Thermal correlation of the spin-½ Heisenberg antiferromagnet on the martini lattice at T = 12

The infinite martini lattice has sites A, B, C and D in each cell (x,y). The bonds are A–B, A–C, A–D(0,−1), B–C, B–D(−1,0), C–D and their translates, where a bare letter means cell 0. Each site has Pauli matrices σ = (X, Y, Z), and H is the sum of σᵢ·σⱼ over bonds. Bound ⟨Z₁Z₂⟩, where spin 1 is on A and spin 2 is on B, in any equilibrium state at temperature T = 12 that has all of H's symmetries.

Bounds are rounded outwards (lower ones down, upper ones up), unless marked "about". Gaps come from the printed numbers.

In equilibrium no local operator a can lower the free energy, which gives the energy–entropy balance ⟨a†[H,a]⟩/T ≥ ⟨a†a⟩ ln(⟨a†a⟩/⟨aa†⟩). The right side is convex, and so at least its tangent (1 + t)⟨a†a⟩ − c⟨aa†⟩ whenever c ≥ eᵗ.

Number the nearby sites 3 = C, 4 = D(0,−1), 5 = D(−1,0). Then [H, Z₁] = −2iY₁X₂ + 2iX₁Y₂ − 2iY₁X₃ + 2iX₁Y₃ − 2iY₁X₄ + 2iX₁Y₄, and so on. Symmetry, with complex conjugation, reduces the averages needed below to m₁ = ⟨Z₁Z₂⟩, m₂ = ⟨Z₁Z₄⟩ and m₃ = ⟨Z₂Z₄⟩. Each inequality is scaled to whole numbers.

For a lower bound:
a = X₂ − X₁ − iY₁Z₂ + iZ₁Y₂ has ⟨a†a⟩ = 4 − 12m₁, ⟨aa†⟩ = 4 + 4m₁ and ⟨a†[H,a]⟩ = 16 − 48m₁ − 24m₂ + 24m₃, and with t = 1/2, c = 5/3 gives 3 + 31m₁ − 3m₂ + 3m₃ ≥ 0.
The positive operator (1 − X₂X₄)(1 + X₁X₄) gives 1 − m₁ + m₂ − m₃ ≥ 0.
Added with weights 1, 3, these make 6 + 28m₁ ≥ 0. So m₁ ≥ −3/14, about −0.214.

For an upper bound:
a = X₂ − X₁ + iY₁Z₂ − iZ₁Y₂ has ⟨a†a⟩ = 4 + 4m₁, ⟨aa†⟩ = 4 − 12m₁ and ⟨a†[H,a]⟩ = −16 − 48m₁ − 24m₂ − 8m₃, and with t = 1/8, c = 17/15 gives −39 − 663m₁ − 60m₂ − 20m₃ ≥ 0.
The positive operator (1 + X₂X₄)(1 + X₁X₄) gives 1 + m₁ + m₂ + m₃ ≥ 0.
Added with weights 1, 12, these make −27 − 651m₁ − 48m₂ − 8m₃ ≥ 0. As no m exceeds 1 in size, m₁ ≤ 29/651, about 0.045.

Imposing this for every a on k connected sites, at 12 equally spaced t up to ±0.55, with stationarity and positive density matrices on k + 1 sites, is a semidefinite program. Gaps are relative to the size of a 14-site cluster's uncertified −0.081.
k | shapes of k sites | unknown averages | m₁ ≥ | m₁ ≤ | gap | time
1 | 2 | 2 | −1.000 | 0.334 | 1647% | 0.1 s
2 | 2 | 4 | −0.143 | −0.057 | 106% | 0.2 s
3 | 3 | 24 | −0.098 | −0.064 | 42% | 0.8 s

At k = 3, the range is [−0.334, 0.334] without the balance inequalities, [−0.164, −0.063] with only the negative t, [−0.098, −0.056] with only the positive t, and [−0.099, −0.063] with four t up to ±0.45. Leaving out stationarity changes neither end by as much as 0.001. At other temperatures, with the t spaced to suit, it is [−0.022, −0.019] at T = 48, [−0.046, −0.037] at T = 24, [−0.207, −0.088] at T = 6 and [−0.322, −0.081] at T = 3.